Raising a lower bound with many small moment matrices: 6 electrons in 5 orbitals of cis-diazene with its N2–N3 bond stretched to 1.80 Å

cis-diazene (H₂N₂, SMILES [H]/N=N\[H], with its heavy atoms numbered from the left), with its N2–N3 bond stretched from 1.20 to 1.80 Å. Bond lengths in Å: N3–H4 1.04. We keep 6 electrons in 5 localized RHF/6-31G* orbitals, and freeze the other 10. Filled in the mean field: 1 = σ(N3–H4), 2 = sp(N3), 3 = π(N2–N3). Empty: 4 = π*(N2–N3), 5 = σ*(N3–H4).

Let a_p and b_p remove an up and a down electron from orbital p, and E_pq = a_p†a_q + b_p†b_q. Then H = Σ h_pq E_pq + ½ Σ (pq|rs) (E_pq E_rs − δ_qr E_ps) is defined by these rounded integrals, with h_pq = h_qp and (pq|rs) = (qp|rs) = (rs|pq). Any others are set to zero. That can drop small repulsion integrals, apart from their mean field, which we add to h. With that and the rounding, this H is only a model of the active space. Energies are in millihartree.
h11 = −3402, h22 = −3300, h33 = −2404, h44 = −2429, h55 = −2308, h12 = −273, h15 = −469, h25 = −7, h34 = 623
(11|11) = 777, (11|22) = 501, (11|33) = 393, (11|44) = 420, (11|55) = 674, (22|22) = 787, (22|33) = 431, (22|44) = 470, (22|55) = 484, (33|33) = 447, (33|44) = 474, (33|55) = 359, (44|44) = 519, (44|55) = 384, (55|55) = 652
(12|12) = 18, (13|13) = 23, (14|14) = 27, (15|15) = 169, (23|23) = 43, (24|24) = 54, (25|25) = 37, (34|34) = 198, (35|35) = 11, (45|45) = 15
(11|12) = 29, (11|15) = 64, (11|25) = 48, (11|34) = −162, (22|12) = 7, (22|15) = 139, (22|25) = −44, (22|34) = −186, (33|12) = 11, (33|15) = 79, (33|25) = −8, (44|12) = 15, (44|15) = 96, (44|25) = −6, (55|12) = 14, (55|15) = 10, (55|25) = 38, (55|34) = −141
(12|15) = 21, (12|25) = 19, (12|34) = −16, (13|14) = −25, (13|23) = 18, (13|24) = −20, (13|35) = 12, (13|45) = −15, (14|23) = −19, (14|24) = 22, (14|35) = −14, (14|45) = 17, (15|25) = −14, (15|34) = −57, (23|24) = −48, (23|35) = 8, (23|45) = −11, (24|35) = −10, (24|45) = 13, (25|34) = −6, (35|45) = −12

E₀ is the lowest energy of this finite-basis H for 6 electrons with total spin 0. ⟨H⟩ is linear in the moments γ_pq = ⟨E_pq⟩ and Γ(pq|rs) = ⟨E_pq E_rs⟩ − δ_qr γ_ps, the spin-free one- and two-electron reduced density matrices (RDMs). As H is real, we can take the state to be real, with γ_pq = γ_qp and Γ(pq|rs) = Γ(rs|pq) = Γ(qp|sr). Minimizing ⟨H⟩ over all values of the moments that meet a chosen set of necessary conditions is a semidefinite program, and gives a lower bound (the variational 2-RDM method, or bootstrap).

Our operators are the excitations E_pq, the triplet excitations M_pq = √6 b_p†a_q, the singlet pairs S_pq = b_q a_p + b_p a_q, the triplet pairs T_pq = √6 a_q a_p, the hole pairs S† and T†, and c_p = √2 a_p and c†. The square roots only clear fractions. Averaging a state over all directions of its spin leaves γ and Γ unchanged, so we always do so, for trial states too. Then γ and Γ determine the averages of our operators' products. Normal ordering gives
⟨S_pq†S_rs⟩ = Γ(pr|qs) + Γ(ps|qr)
⟨T_pq†T_rs⟩ = Γ(pr|qs) − Γ(ps|qr)
For holes, add 2δ_pq w_rs + 2δ_rs w_pq − δ_ps w_rq − δ_rq w_ps to each Γ(pq|rs), where w = δ − γ.

The N-representability conditions that we impose are:
- Sum rules, two for the number of electrons and one for the total spin: Σ γ_pp = 6, Σ_r Γ(pq|rr) = 5γ_pq and Σ_r Γ(pr|rq) = −γ_pq.
- Box bounds: 0 ≤ γ_pp ≤ 2, 0 ≤ Γ(pp|qq) ≤ 4, and any other γ is within ±1 and Γ within ±2.
- ⟨A†A⟩ ≥ 0 for each single operator A above.
- The square O†O has ⟨O†O⟩ ≥ 0 for every real combination O of the operators in a chosen basis, so that their moment matrix ⟨A†B⟩ is positive semidefinite. It has a block for each type of operator, and the constant 1 counts as type E. Complete blocks give the P (S, T), Q (S†, T†) and G (E, M) conditions.

This H is small enough to diagonalize, so we do that first. To make a trial state, we take the main kets of the exact lowest state, and optimize and round their amplitudes. This trial state, which we don't normalize, gives an upper bound. In its kets, pq creates the singlet pair a_p†b_q† + a_q†b_p†, and pp creates a_p†b_p†.
ψ = 100|11 22 33⟩ − 53|11 22 44⟩ − 10|22 33 55⟩ + 5|22 44 55⟩ − 3|11 33 44⟩ − 3|13 22 45⟩ − 2|11 33 55⟩ − 2|12 33 55⟩ + |12 44 55⟩ + |15 22 44⟩
Its energy is U ≈ −11197.558, and its correlation energy, counted from its first ket, is 129. The orbitals hold 1.98, 2.00, 1.56, 0.44 and 0.02 electrons. By the gap we mean U minus the lower bound, and by a gain or loss a rise or fall of the lower bound. We also solve with complete blocks beforehand, and use that bound and E₀ to judge our progress and decide when to stop.

We start with these operators in the basis:
Complete blocks: M
The bound is then −11525.

Small matrices are cheaper than large ones, so instead of enlarging that basis we now choose small sets of operators of one type, and require each set's own moment matrix to be positive semidefinite. Sets may overlap. A step can start a new set, extend one, or merge two, and its cost is the number of new entries below the diagonal. At each step we look for moves that would rule out the current minimizer, and shortlist them by cheap estimates that use ψ. We try each candidate by solving again, and keep the one that gains most for its cost. Those that we show or work through are picked afterwards: the best of each sort of move, and a random sample of the others. Choices are made before rounding, and ties or very near ties are broken arbitrarily. Gains, losses and computed bounds follow from the rounded gaps, so a very small gain or loss shows as zero. Moments, matrix entries, weights and other diagnostics are each rounded from unrounded values, so they can disagree in the last digits, or show as zero when small. Numbers are computed in floating point unless they are called proved. Proved bounds are rounded outwards, and the windows between them come from the printed numbers, as do percentages. By the minimizer we mean the optimal moments, taken near their analytic centre if they aren't unique.

Steps 1 to 6, showing only what we keep:
step | gap | choice | cost | gain
1 | 327 | start {T14†, T35†} | 1 | 65
2 | 262.0 | start {S33†, S44†} | 1 | 63.2
3 | 198.8 | start {S22†, S34†} | 1 | 51.4
4 | 147.4 | start {S15, S55} | 1 | 19.0
5 | 128.4 | start {E15, E34, E43} | 3 | 52.3
6 | 76.1 | start {S11†, S55†} | 1 | 10.2

The dual solution is a certificate: it writes ⟨H⟩ as the bound plus nonnegative terms, such as weighted squares. A term's slack is its value in ψ, so the slacks add up to the gap and show where the bound, or ψ, falls short. In a tight certificate, an operator's square can therefore have a large weight only if the operator nearly annihilates ψ. A certificate's split into squares isn't unique, so squares that we quote in different places can come from different splits.

Step 7. The gap is 65.9. We try 21 candidates, and show 9.
Terms with most slack, taking at most one from each block: the square of M14 + 0.67 M24 − 0.4 M13 + 0.38 M31 + … with weight 23 has 13; the square of S11† + 0.27 S55† with weight 66 has 7.
The minimizer has Γ(22|22) = 1.71 (2.00 in ψ) and γ55 = 0.19 (0.02 in ψ). For A = S15† and B = S22†,
⟨A†A⟩ = 2 − γ11 − γ55 + Γ(11|55) + Γ(15|51) = 0
⟨A†B⟩ = 2Γ(12|52) = −0.12, ⟨B†B⟩ = 4 − 4γ22 + 2Γ(22|22) = 0.12
So O = A + 0.6B has ⟨O†O⟩ = −0.10, against 0.003 in ψ.
candidate | a violated O | ⟨O†O⟩ | in ψ | cost | gain
merge {S22†, S34†} and {S11†, S55†} | S11† − S34† + 0.3 S55† | −0.44 | 0.16 | 4 | 8.4
add E51 to {E15, E34, E43} | E15 − 0.7 E34 − 0.6 E43 + 0.3 E51 | −0.20 | 0.14 | 3 | 8.0
add S12† to {S33†, S44†} | S12† + 0.9 S33† + 0.6 S44† | −0.55 | 0.050 | 2 | 2.3
add S34† to {S33†, S44†} | S34† + 0.8 S33† + 0.6 S44† | −0.83 | 0.10 | 2 | 3.7
add S22† to {S11†, S55†} | S11† + 0.9 S22† + 0.4 S55† | −0.39 | 0.33 | 2 | 6.2
start {S11†, S12†, S34†} | S34† − 0.7 S12† − 0.4 S11† | −0.34 | 0.004 | 3 | 5.3
start {S12†, S34†} | S34† − 0.8 S12† | −0.27 | 0.002 | 1 | 1.8
start {S15†, S22†} | S15† + 0.6 S22† | −0.10 | 0.003 | 1 | 1.8
start {T12†, T15†} | T15† + 0.9 T12† | −0.51 | 0.004 | 1 | 4.4
We start {T12†, T15†}.

Step 8. The gap is 61.5. We try 20 candidates, and show 6.
The minimizer has γ44 = 0.74 (0.44 in ψ). For A = T24† and B = T13†,
⟨A†A⟩ = 6 − 3γ22 − 3γ44 + Γ(22|44) − Γ(24|42) = 0
⟨A†B⟩ = Γ(12|34) − Γ(14|32) = −0.24, ⟨B†B⟩ = 6 − 3γ11 − 3γ33 + Γ(11|33) − Γ(13|31) = 0.17
So O = A + 0.7B has ⟨O†O⟩ = −0.25, against 0.010 in ψ.
candidate | a violated O | ⟨O†O⟩ | in ψ | cost | gain
merge {S33†, S44†} and {S22†, S34†} | S34† + 0.8 S33† + 0.7 S44† + 0.4 S22† | −0.93 | 0.22 | 4 | 11.3
add S34† to {S33†, S44†} | S34† + 0.8 S33† + 0.6 S44† | −0.75 | 0.10 | 2 | 7.9
add S34† to {S11†, S55†} | S11† − S34† + 0.3 S55† | −0.45 | 0.16 | 2 | 1.8
start {S12†, S34†} | S34† − 0.8 S12† | −0.28 | 0.002 | 1 | 2.0
start {T13†, T14†} | T14† − 0.9 T13† | −0.36 | 0.065 | 1 | 1.1
start {T13†, T24†} | T24† + 0.7 T13† | −0.25 | 0.010 | 1 | 0.7
We add S34† to {S33†, S44†}.

Step 9. The gap is 53.6. We try 19 candidates, and show 7.
candidate | a violated O | ⟨O†O⟩ | in ψ | cost | gain
merge {S22†, S34†} and {S11†, S55†} | S11† − S34† + 0.2 S55† | −0.45 | 0.042 | 4 | 9.5
add S15† to {S22†, S34†} | S15† + 0.9 S22† | −0.17 | 0.005 | 2 | 5.2
add S22† to {S11†, S55†} | S22† + 0.9 S11† + 0.3 S55† | −0.38 | 0.15 | 2 | 6.3
add S34† to {S11†, S55†} | S34† − 0.6 S11† | −0.17 | 0.015 | 2 | 2.6
add T23† to {T14†, T35†} | T23† + 0.8 T14† | −0.32 | 0.034 | 2 | 1.2
start {S15†, S22†} | S15† + 0.9 S22† | −0.17 | 0.005 | 1 | 2.9
start {S22†, S33†, S44†} | S22† + 0.8 S33† + 0.6 S44† | −0.53 | 0.069 | 3 | 3.4
We add S22† to {S11†, S55†}.

Step 10. The gap is 47.3. We try 18 candidates, and show 6.
candidate | a violated O | ⟨O†O⟩ | in ψ | cost | gain
merge {S22†, S34†} and {S33†, S34†, S44†} | S22† + 0.8 S33† + 0.6 S44† | −0.54 | 0.069 | 2 | 3.2
add E51 to {E15, E34, E43} | E15 − 0.6 E34 − 0.4 E43 + 0.3 E51 | −0.13 | 0.080 | 3 | 7.9
add S22† to {S33†, S34†, S44†} | S22† + 0.8 S33† + 0.6 S44† | −0.54 | 0.069 | 3 | 3.2
add S34† to {S11†, S22†, S55†} | S11† − S34† + 0.2 S55† | −0.38 | 0.042 | 3 | 3.2
start {T14†, T23†} | T23† + 0.8 T14† | −0.32 | 0.034 | 1 | 2.0
start {T14†, T24†} | T24† + 0.6 T14† | −0.10 | 0.009 | 1 | 1.7
We add E51 to {E15, E34, E43}.

Step 11. The gap is 39.4. We try 18 candidates, and show 6.
The minimizer has Γ(13|13) = −0.105 (0.00 in ψ; coefficient 23 in ⟨H⟩), Γ(14|14) = −0.12 (0.00 in ψ; coefficient 27 in ⟨H⟩), γ44 = 0.61 (0.44 in ψ), γ11 = 1.914, γ33 = 1.45, Γ(11|11) = 1.90, Γ(33|33) = 1.43, Γ(34|34) = −0.80 and Γ(44|44) = 0.55. For O = S11† + 0.9 S33† + 0.6 S44†,
⟨O†O⟩ = [4 − 4γ11 + 2Γ(11|11)] + 0.81[4 − 4γ33 + 2Γ(33|33)] + 0.36[4 − 4γ44 + 2Γ(44|44)] + 3.6Γ(13|13) + 2.4Γ(14|14) + 2.16Γ(34|34) = 0.14 + 0.86 + 0.96 − 0.38 − 0.29 − 1.73 = −0.44, against 0.087 in ψ.
candidate | a violated O | ⟨O†O⟩ | in ψ | cost | gain
merge {S22†, S34†} and {S33†, S34†, S44†} | S22† + 0.8 S33† + 0.6 S44† | −0.58 | 0.069 | 2 | 3.4
add S11† to {S33†, S34†, S44†} | S11† + 0.9 S33† + 0.6 S44† | −0.44 | 0.087 | 3 | 1.3
add T24† to {T14†, T35†} | T24† + 0.6 T14† − 0.2 T35† | −0.18 | 0.041 | 2 | 3.6
start {S11†, S33†, S44†} | S11† + 0.9 S33† + 0.6 S44† | −0.44 | 0.087 | 3 | 1.2
start {T13†, T24†} | T24† + 0.8 T13† | −0.27 | 0.012 | 1 | 1.7
start {T14†, T23†} | T23† + 0.8 T14† | −0.28 | 0.034 | 1 | 1.8
We start {T14†, T23†}.

Step 12. The gap is 37.6. We try 18 candidates, and show 6.
Terms with most slack: the square of M14 + 0.68 M24 − 0.35 M23 + 0.26 M31 + … with weight 37 has 9; the square of S11† + 0.48 S22† + 0.21 S55† with weight 67 has 2.8.
The minimizer has Γ(23|23) = −0.10 (0.02 in ψ; coefficient 43 in ⟨H⟩), Γ(24|24) = −0.18 (−0.05 in ψ; coefficient 54 in ⟨H⟩), Γ(22|22) = 1.92 (2.00 in ψ), γ22 = 1.95, γ33 = 1.49, γ44 = 0.56, Γ(33|33) = 1.47, Γ(34|34) = −0.79 and Γ(44|44) = 0.51. For O = S22† + 0.8 S33† + 0.5 S44†,
⟨O†O⟩ = [4 − 4γ22 + 2Γ(22|22)] + 0.64[4 − 4γ33 + 2Γ(33|33)] + 0.25[4 − 4γ44 + 2Γ(44|44)] + 3.2Γ(23|23) + 2Γ(24|24) + 1.6Γ(34|34) = 0.04 + 0.63 + 0.70 − 0.32 − 0.36 − 1.26 = −0.57, against 0.009 in ψ.
candidate | a violated O | ⟨O†O⟩ | in ψ | cost | gain
merge {S22†, S34†} and {S33†, S34†, S44†} | S22† + 0.8 S33† + 0.5 S44† | −0.57 | 0.009 | 2 | 3.7
add S44† to {S22†, S34†} | S22† − 0.8 S34† + 0.1 S44† | −0.032 | 0.018 | 2 | 0.8
add S11† to {S33†, S34†, S44†} | S11† + 0.9 S33† + 0.6 S44† | −0.50 | 0.087 | 3 | 1.5
add S22† to {S33†, S34†, S44†} | S22† + 0.8 S33† + 0.5 S44† | −0.57 | 0.009 | 3 | 3.7
start {S11†, S34†} | S34† − 0.8 S11† | −0.17 | 0.026 | 1 | 1.0
start {T14†, T24†} | T24† + 0.6 T14† | −0.070 | 0.0092 | 1 | 1.3
We merge {S22†, S34†} and {S33†, S34†, S44†}.

Step 13. The gap is 33.9. We try 18 candidates, and show 7.
candidate | a violated O | ⟨O†O⟩ | in ψ | cost | gain
merge {S11†, S22†, S55†} and {S22†, S33†, S34†, S44†} | S11† + 0.6 S33† − 0.4 S34† + 0.4 S44† + 0.2 S55† | −0.27 | 0.063 | 6 | 2.1
add S25 to {S15, S55} | S15 − 0.6 S25 − 0.3 S55 | −0.025 | 0.0088 | 2 | 0.8
add S34† to {S11†, S22†, S55†} | S11† − 0.9 S34† + 0.2 S55† | −0.16 | 0.042 | 3 | 1.1
add T13† to {T14†, T35†} | T13† − 0.9 T14† | −0.17 | 0.057 | 2 | 0.4
add T24† to {T14†, T35†} | T24† + 0.6 T14† | −0.071 | 0.0092 | 2 | 2.2
start {S33, S34, S44} | S34 + 0.7 S44 + 0.4 S33 | −0.13 | 0.009 | 3 | 4.4
start {T13†, T14†} | T13† − 0.9 T14† | −0.17 | 0.057 | 1 | 0.3
We start {S33, S34, S44}.

Step 14. The gap is 29.48. We try 18 candidates, and show 9.
candidate | a violated O | ⟨O†O⟩ | in ψ | cost | gain
merge {S11†, S22†, S55†} and {S22†, S33†, S34†, S44†} | S11† + 0.6 S33† + 0.4 S44† − 0.2 S34† + 0.2 S55† | −0.17 | 0.063 | 6 | 2.82
add S12† to {S22†, S33†, S34†, S44†} | S12† + 0.8 S33† + 0.5 S44† | −0.32 | 0.020 | 4 | 3.96
add S55† to {S22†, S33†, S34†, S44†} | S22† + 0.5 S33† + 0.4 S44† + 0.1 S55† | −0.032 | 0.064 | 4 | 0.83
add T24† to {T14†, T35†} | T24† + 0.9 T14† | −0.12 | 0.026 | 2 | 2.56
add T45† to {T14†, T23†} | T23† − 0.1 T45† | −0.037 | 0.047 | 2 | 0.89
start {S12†, S33†, S44†} | S12† + 0.8 S33† + 0.5 S44† | −0.32 | 0.020 | 3 | 1.40
start {S15†, S34†} | S15† − 0.7 S34† | −0.018 | 0.0024 | 1 | 0.27
start {T14†, T24†} | T24† + 0.9 T14† | −0.12 | 0.026 | 1 | 1.45
start {T24†, T35†} | T24† − 0.1 T35† | −0.024 | 0.017 | 1 | 0.59
We start {T14†, T24†}.

Step 15. The gap is 28.03. We try 18 candidates, and show 6.
Terms with most slack: the square of M14 + 0.78 M24 − 0.4 M13 − 0.35 M23 + … with weight 34 has 8.
candidate | a violated O | ⟨O†O⟩ | in ψ | cost | gain
merge {T14†, T35†} and {T14†, T24†} | T24† − 0.1 T35† | −0.025 | 0.017 | 1 | 1.11
add E25 to {E15, E34, E43, E51} | E25 + 0.7 E34 + 0.5 E43 | −0.21 | 0.030 | 4 | 1.54
add S44† to {S11†, S22†, S55†} | S11† + 0.7 S22† + 0.2 S44† + 0.2 S55† | −0.081 | 0.13 | 3 | 1.52
add T45† to {T14†, T23†} | T23† − 0.1 T45† | −0.053 | 0.047 | 2 | 1.33
start {S12†, S33†, S34†} | S12† − 0.9 S34† + 0.2 S33† | −0.21 | 0.038 | 3 | 0.99
start {T23†, T45†} | T23† − 0.1 T45† | −0.053 | 0.047 | 1 | 1.17
We start {T23†, T45†}.

Step 16. The gap is 26.86. We try 18 candidates, and show 7.
Slack in each block or other part of the certificate, leaving out any that rounds to zero: single operators 0.2, E 1.3, M 21.3, S 1.0, S† 2.0, T† 1.1.
The minimizer has Γ(13|24) = 0.06 (0.00 in ψ; coefficient −40 in ⟨H⟩) and Γ(11|22) = 3.84 (3.95 in ψ). For A = S12† and B = S34†,
⟨A†A⟩ = 2 − γ11 − γ22 + Γ(11|22) + Γ(12|21) = 0.02
⟨A†B⟩ = Γ(13|24) + Γ(14|23) = 0.11, ⟨B†B⟩ = 2 − γ33 − γ44 + Γ(33|44) + Γ(34|43) = 0.02
So O = A − B has ⟨O†O⟩ = −0.18, against 0.003 in ψ.
candidate | a violated O | ⟨O†O⟩ | in ψ | cost | gain
merge {T14†, T35†} and {T14†, T24†} | T24† + 0.6 T14† − 0.2 T35† | −0.038 | 0.041 | 1 | 0.53
add S12† to {S22†, S33†, S34†, S44†} | S12† + 0.8 S33† + 0.4 S44† | −0.26 | 0.004 | 4 | 2.35
add T24† to {T14†, T35†} | T24† + 0.6 T14† − 0.2 T35† | −0.038 | 0.041 | 2 | 0.53
start {S12†, S33†, S34†} | S12† − 0.9 S34† + 0.2 S33† | −0.19 | 0.038 | 3 | 0.86
start {S12†, S34†} | S12† − S34† | −0.18 | 0.003 | 1 | 0.77
start {S14†, S23†, S24†} | S23† − 0.8 S24† − 0.6 S14† | −0.085 | 0.0037 | 3 | 1.12
start {T15†, T34†} | T15† − T34† | −0.10 | 0.008 | 1 | 0.57
We start {S12†, S34†}.

Step 17. The gap is 26.09. We try 20 candidates, and show 6.
The minimizer has Γ(13|14) = 0.06 (0.00 in ψ; coefficient −50 in ⟨H⟩) and γ44 = 0.53 (0.44 in ψ). For A = S34†, B = S11† and C = S12†,
⟨A†A⟩ = 2 − γ33 − γ44 + Γ(33|44) + Γ(34|43) = 0.03
⟨A†B⟩ = 2Γ(13|14) = 0.12, ⟨B†B⟩ = 4 − 4γ11 + 2Γ(11|11) = 0.09
⟨A†C⟩ = Γ(13|24) + Γ(14|23) = 0.03, ⟨B†C⟩ = −2γ12 + 2Γ(11|12) = −0.03, ⟨C†C⟩ = 2 − γ11 − γ22 + Γ(11|22) + Γ(12|21) = 0.03
So O = A − 0.8B − 0.4C has ⟨O†O⟩ = −0.14, against 0.021 in ψ.
candidate | a violated O | ⟨O†O⟩ | in ψ | cost | gain
merge {S11†, S22†, S55†} and {S12†, S34†} | S34† − 0.8 S11† − 0.4 S12† | −0.14 | 0.021 | 6 | 2.85
merge {S11†, S22†, S55†} and {S22†, S33†, S34†, S44†} | S11† − 0.6 S34† + 0.5 S33† + 0.3 S44† + 0.2 S55† | −0.29 | 0.046 | 6 | 4.00
add S55† to {S22†, S33†, S34†, S44†} | S22† + 0.6 S33† + 0.4 S44† + 0.1 S55† | −0.036 | 0.038 | 4 | 0.87
add S11† to {S12†, S34†} | S34† − 0.8 S11† | −0.11 | 0.026 | 2 | 1.53
add T13† to {T14†, T35†} | T14† − 0.8 T13† − 0.2 T35† | −0.13 | 0.072 | 2 | 0.35
start {S23†, S24†} | S23† − 0.7 S24† | −0.082 | 0.0008 | 1 | 0.55
We add S11† to {S12†, S34†}.

Step 18. The gap is 24.56. We try 22 candidates, and show 7.
candidate | a violated O | ⟨O†O⟩ | in ψ | cost | gain
merge {S22†, S33†, S34†, S44†} and {S11†, S12†, S34†} | S12† + S33† + 0.8 S11† + 0.6 S44† | −0.46 | 0.030 | 6 | 3.98
add S55† to {S22†, S33†, S34†, S44†} | S22† + 0.6 S33† + 0.4 S44† + 0.1 S55† | −0.041 | 0.038 | 4 | 1.04
add T25† to {T12†, T15†} | T15† + 0.5 T25† | −0.040 | 0.0052 | 2 | 1.19
start {S14†, S23†} | S23† + 0.7 S14† | −0.031 | 0.0087 | 1 | 0.48
start {S15†, S34†} | S15† − 0.6 S34† | −0.013 | 0.0022 | 1 | 0.25
start {T15†, T25†} | T15† + 0.5 T25† | −0.040 | 0.0052 | 1 | 0.92
start {T15†, T34†} | T15† − T34† | −0.11 | 0.008 | 1 | 0.70
We start {T15†, T25†}.

Step 19. The gap is 23.64. We try 20 candidates, and show 5.
The minimizer has Γ(22|33) = 2.97 (3.12 in ψ) and Γ(23|42) = 0.08 (0.00 in ψ; coefficient −96 in ⟨H⟩). For A = S23† and B = S24†,
⟨A†A⟩ = 2 − γ22 − γ33 + Γ(22|33) + Γ(23|32) = 0
⟨A†B⟩ = −γ34 + Γ(22|34) + Γ(23|42) = 0.069, ⟨B†B⟩ = 2 − γ22 − γ44 + Γ(22|44) + Γ(24|42) = 0.02
So O = A − 0.8B has ⟨O†O⟩ = −0.10, against 0.001 in ψ.
candidate | a violated O | ⟨O†O⟩ | in ψ | cost | gain
merge {S22†, S33†, S34†, S44†} and {S11†, S12†, S34†} | S33† + 0.9 S11† + 0.9 S12† + 0.6 S44† | −0.63 | 0.036 | 6 | 5.54
add S12† to {S22†, S33†, S34†, S44†} | S12† + 0.8 S33† + 0.5 S44† | −0.22 | 0.020 | 4 | 1.79
add S55† to {S22†, S33†, S34†, S44†} | S22† + 0.7 S33† + 0.4 S44† + 0.1 S55† | −0.042 | 0.029 | 4 | 1.29
start {S11†, S33†, S44†} | S11† + 0.9 S33† + 0.5 S44† | −0.26 | 0.041 | 3 | 0.56
start {S23†, S24†} | S23† − 0.8 S24† | −0.10 | 0.001 | 1 | 0.88
We merge {S22†, S33†, S34†, S44†} and {S11†, S12†, S34†}.

Steps 20 and 21, showing only what we keep:
step | gap | choice | cost | gain
20 | 18.10 | start {T15†, T34†} | 1 | 0.82
21 | 17.28 | merge {T14†, T35†} and {T14†, T24†} | 1 | 0.53

We stop here to keep the program small. We end with 11 sets and 36 entries, for which the bound is −11214.31 and the gap is 16.75:
set | loss if removed
E15, E34, E43, E51 | 50.2
S15, S55 | 1.42
S33, S34, S44 | 3.81
S11†, S22†, S55† | 4.43
S11†, S12†, S22†, S33†, S34†, S44† | 73.5
T12†, T15† | 0.39
T14†, T23† | 0.80
T23†, T45† | 0.08
T15†, T25† | 2.65
T15†, T34† | 0.78
T14†, T24†, T35† | 1.24
Merging all the sets of each type would take 73 entries and leave a gap of 14.08.

Completing every block, which gives all of P, Q and G, would leave a gap of 3.65. Adding the T1 and T2 conditions as well, ⟨O†O + OO†⟩ ≥ 0 for every cubic O, would leave 0.917.

The sum-of-squares certificate for the conditions that we chose, rounded to rational numbers and verified in exact arithmetic, proves E₀ ≥ −11214.31. These are some of its main squares:
weight | operator | slack
173 | E15 − 0.27 E34 − 0.21 E43 + 0.14 E51 | 1.0
127 | M15 + 0.2 M25 − 0.17 M12 − 0.13 M33 + … | 2.2
120 | S34† + 0.43 S33† + 0.22 S44† − 0.18 S22† + … | 0.2
62 | S34 + 0.65 S44 + 0.35 S33 | 0.4
52 | M44 + 0.8 M55 − 0.69 M21 + 0.66 M33 + … | 0.7
30 | S22† + 0.82 S12† + 0.77 S33† + 0.52 S11† + … | 0.6
To see why E15 and E51 go together, note that E15|22 33 55⟩ = E51|11 22 33⟩. These kets have amplitudes −10 and 100 in ψ, so they cancel in E15 + 0.1 E51. Its square averages to 0.0025 in ψ, against 0.022 for E15 alone.
Since M15 puts an electron into the nearly full σ(N3–H4), it nearly annihilates ψ, and its square averages to only 0.064 there.
Note that S33†|11 22 44⟩ = S44†|11 22 33⟩. These kets have amplitudes −53 and 100 in ψ, so they cancel in S33† + 0.53 S44†. Its square averages to 0.0010 in ψ, against 0.87 for S33† alone.

With the trial state, we have proved −11214.31 ≤ E₀ ≤ −11197.55, a window of 16.76, or 13% of ψ's correlation energy. Our earlier diagonalization gave E₀ ≈ −11198.45, so the lower bound is off by 15.86 and the upper by 0.90.